Alignment of HgH₂ in 1500 GW/cm²

Treat HgH₂ as a rigid linear rotor with B = 91.63 GHz. A nonresonant laser of 1500 GW/cm², polarized linearly, acts on its polarizability anisotropy of 2.7 Å³ (B3LYP/def2-TZVPPD). The coupling is 0.3163 GHz per Å³·GW/cm². In units of B, rounded, with constants dropped and nuclear spin ignored,

H = J² − 14 cos²θ,

where θ is the angle between axis and field. The angular momentum J has projection M = 0 on the field. Bound the lowest energy E in this sector, and its ⟨cos²θ⟩. All claims are about this model, not about experiment.

Bounds, including derived ones and the tabulated min U and max U, are rounded outwards (lower ones down, upper ones up). Slacks come from the printed numbers.

Put c = cos θ and write the state's θ dependence as f(c). Then H takes f to −(1 − c²)f″ + 2cf′ + (−14c²)f. Dropping the derivatives gives E ≥ −14.00, from c = −1. The field-free state f = 1 has ⟨c⟩ = 0 and ⟨c²⟩ = 1/3, so E ≤ −4.666.

For f = exp(∫W dc) the local energy is

U = −14c² + 2cW − (1 − c²)(W′ + W²),

and Barta's inequalities put E between its least and greatest values on [−1, 1]. The least is concave in W, so finding a good polynomial W is a convex problem.

W = 3.1c gives U = −3.1 − 14.31c² + 9.61c⁴, with minima −8.427 at c = ±0.86.

W = 4.508c − 1.48c³ gives U ≈ −4.508 − 16.3581c² + 26.2657c⁴ − 15.5341c⁶ + 2.1904c⁸, with minima −7.944 at c = ±0.75 and −7.944 at c = ±1.

W = 5.684c − 4.112c³ + 1.57c⁵ gives U ≈ −5.684 − 16.91986c² + 50.64307c⁴ − 70.51152c⁶ + 47.66798c⁸ − 15.37658c¹⁰ + 2.4649c¹², with minima −7.7903 at c = ±0.62 and −7.7909 at c = ±0.94.

In the table, Ritz's upper bound uses a polynomial f of one degree more than W. Degree 25 gives E ≤ −7.70238570, which is 3.04 below the field-free state's energy. Slack is the distance from min U up to that bound, relative to 3.04. The moments are those of the dual optimum, an uncertified distribution on the lowest points of U.

degree of W | min U | slack | max U | Ritz | ⟨c²⟩ | time
1 | −8.43 | 24% | −3.1 | −7.49 | 0.737 | 40 ms
3 | −7.95 | 8.1% | −4.5 | −7.6993 | 0.720 | 60 ms
5 | −7.791 | 2.9% | −5.6 | −7.702373 | 0.716 | 80 ms
7 | −7.743 | 1.3% | −6.4 | −7.70238568 | 0.715 | 100 ms
9 | −7.719 | 0.55% | −7.06 | −7.70238570 | 0.714 | 200 ms
11 | −7.7096 | 0.24% | −7.40 | −7.70238570 | 0.713 | 200 ms

The state of degree 25 has ⟨c²⟩ = 0.712. Altogether −7.7096 ≤ E ≤ −7.70238570, or about −705.8 GHz for HgH₂. Ritz's bound is at least as close as Barta's in every row.

E is concave in the coupling x = 14 of cos²θ, with slope −⟨cos²θ⟩. Lower bounds on either side (each from its own W), with the Ritz bound at x (rounded up), therefore enclose the slope. W of degree 1 gives E ≥ −1.8 at x = 4 and E ≥ −16.2 at 24, so (−1.8 + 7.7)/10 ≤ ⟨cos²θ⟩ ≤ (−7.7 + 16.2)/10, or 0.59 ≤ ⟨cos²θ⟩ ≤ 0.85. W of degree 3 gives E ≥ −1.7 at x = 4 and E ≥ −15.6 at 24, so (−1.7 + 7.7)/10 ≤ ⟨cos²θ⟩ ≤ (−7.7 + 15.6)/10, or 0.60 ≤ ⟨cos²θ⟩ ≤ 0.79. W of degree 11 gives E ≥ −7.003 at x = 13 and E ≥ −8.43 at 15, so (−7.003 + 7.702)/1 ≤ ⟨cos²θ⟩ ≤ (−7.702 + 8.43)/1, or 0.699 ≤ ⟨cos²θ⟩ ≤ 0.728.

Gaps and ratios use the printed bounds unless stated. Intermediate decimals and uncertified values are each rounded from full precision. The final lower bound is the table's at degree 11.